Glauber dynamics of the Ising model with mixed couplings on the breathing kagome lattice

Every site of the breathing kagome lattice (each site has 2 up-triangle bonds and 2 down-triangle bonds) has a spin + or −. A configuration's weight has a factor 5/3 per up-triangle bond with equal spins and 2/3 per down-triangle bond with equal spins. At rate 1 each site is redrawn given the rest. Bound the generator's least nonzero decay rate Δ, for all large periodic systems whose sides are multiples of 6 cells.

All bounds and ranges are rounded outwards (lower limits down, upper ones up). The percentage width comes from the printed bounds.

Dobrushin's bound. A one-site difference between two coupled copies heals at rate 1. It spreads to a neighbour no faster than its influence, the total variation by which it changes that neighbour's law. So Δ ≥ 1 − Σ influence. Throughout, outside neighbours are treated as independent, even if shared or adjacent, which only adds cases. A site's law, as one neighbour (the partner) changes, with one row for each value of its odds:
other neighbours | odds +:− without the partner | P(+) if the partner is +, − | influence
up-triangle bond:
up-triangle +, down-triangle ++ | 20:27 | 100/181, 4/13 | 576/2353
up-triangle +, down-triangle +− | 5:3 | 25/34, 1/2 | 4/17
up-triangle +, down-triangle −− | 15:4 | 25/29, 9/13 | 64/377
up-triangle −, down-triangle ++ | 4:15 | 4/13, 4/29 | 64/377
up-triangle −, down-triangle +− | 3:5 | 1/2, 9/34 | 4/17
up-triangle −, down-triangle −− | 27:20 | 9/13, 81/181 | 576/2353
down-triangle bond:
up-triangle ++, down-triangle + | 50:27 | 100/181, 25/34 | 1125/6154
up-triangle ++, down-triangle − | 25:6 | 25/34, 25/29 | 125/986
up-triangle +−, down-triangle + | 2:3 | 4/13, 1/2 | 5/26
up-triangle +−, down-triangle − | 3:2 | 1/2, 9/13 | 5/26
up-triangle −−, down-triangle + | 6:25 | 4/29, 9/34 | 125/986
up-triangle −−, down-triangle − | 27:50 | 9/34, 81/181 | 1125/6154
With the largest influences rounded up, 1 − (2·0.2448 + 2·5/26) gives Δ ≥ 0.125.

Pairs. Minus the generator is a sum H of projectors hₓ = 1 − (conditional average over site x), which commute unless adjacent, so H² ≥ H + Σ{h,h′} over bonds. Also {h,h′} ≥ −c(h + h′), with c the two sites' maximal correlation given the rest. The largest distinct values:
bond | their odds without each other | joint weights | c²
up-triangle | 20:27, 20:27 | [[400,324], [324,729]] | 186624²/(724·1053·724·1053) = 0.0599
down-triangle | 2:3, 2:3 | [[4,9], [9,9]] | 45²/(13·18·13·18) = 25/676
So the largest c on each bond equals the largest influence, and this gains nothing on Dobrushin.

The coefficient of h may depend on the other sites, which h leaves alone. An exact check shows {h,h′} + ah + a′h′ ≥ 0 with these a, listed by the site's odds without its partner, for partner +, −:
down-triangle bond: 50:27 → 0.18, 0.2; 25:6 → 0.13, 0.15; 27:50 → 0.2, 0.18; 2:3 → 0.21, 0.19; 3:2 → 0.19, 0.21; 6:25 → 0.15, 0.13
up-triangle bond: 20:27 → 0.24, 0.26; 27:20 → 0.26, 0.24; 5:3 → 0.25, 0.23; 15:4 → 0.27, 0.15; 4:15 → 0.15, 0.27; 3:5 → 0.23, 0.25
Over its bonds, a site's a add up, for example, to 2·0.18 + 2·0.24 = 0.84 amid up-triangle ++, down-triangle ++; 0.2 + 0.13 + 2·0.25 = 0.83 amid up-triangle ++, down-triangle +−; 2·0.21 + 0.26 + 0.15 = 0.83 amid up-triangle +−, down-triangle ++; 0.19 + 0.19 + 0.23 + 0.23 = 0.84 amid up-triangle +−, down-triangle +−; 2·0.21 + 0.26 + 0.15 = 0.83 amid up-triangle +−, down-triangle −−; 0.2 + 0.13 + 2·0.25 = 0.83 amid up-triangle −−, down-triangle +−; 2·0.18 + 2·0.24 = 0.84 amid up-triangle −−, down-triangle −−. The largest possible sum is 0.84, so Δ ≥ 0.16.

Clusters. A semidefinite program shares the products in H² among the bonds and the connected sets of k sites, so that each set's Σb{h,h′} + Σah is ≥ 0 for every boundary. Then Δ ≥ 1 − Σa, summed over the sets that contain a site.
k | shapes | boundary cases | Δ ≥ (each a constant) | Δ ≥ (each a depends on the neighbours) | unknowns in the latter | seconds
2 | 2 | 42 | 0.125 | 0.178 | 24 | 0.04
3 | 3 | 206 | 0.337 | 0.374 | 87 | 0.4
4 | 4 | 786 | 0.346 | 0.376 | 168 | 8
Without the positive products of non-neighbours, k = 4 gives 0.375.

Upper bound. Δ ≤ ⟨H²⟩/⟨H⟩ for any test function. Take Σεₓuₓ, with u = 1, −1 on +, − and ε having phases in multiples of π/3 whose differences have mean cosine 1 on up-triangle bonds and −1/2 on down-triangle bonds (averaging over the pattern's symmetric images gives every such bond that mean). With dₓ = hₓuₓ, the ratio is 1 + 2Σ_bonds Re(ε*ε′)⟨dd′⟩/Σ_sites |ε|²⟨d²⟩. Each average lies between its extremes over all boundary conditions of a surrounding patch:
patch | ⟨d²⟩ | ⟨dd′⟩ up-triangle | ⟨dd′⟩ down-triangle | Δ ≤
7 sites (0.02 s) | 0.753 to 0.83 | −0.186 to −0.16 | 0.123 to 0.142 | 0.467
10 sites (0.02 s) | 0.776 to 0.821 | −0.185 to −0.168 | 0.125 to 0.141 | 0.439
14 sites (0.04 s) | 0.796 to 0.814 | −0.183 to −0.173 | 0.129 to 0.138 | 0.417
20 sites (0.5 s) | 0.803 to 0.811 | −0.181 to −0.178 | 0.133 to 0.135 | 0.398
Per cell, the last is 1 + (−6·0.178 − 3·0.133)/(3·0.811). So 0.376 ≤ Δ ≤ 0.398, a width of 5.5% of the upper bound.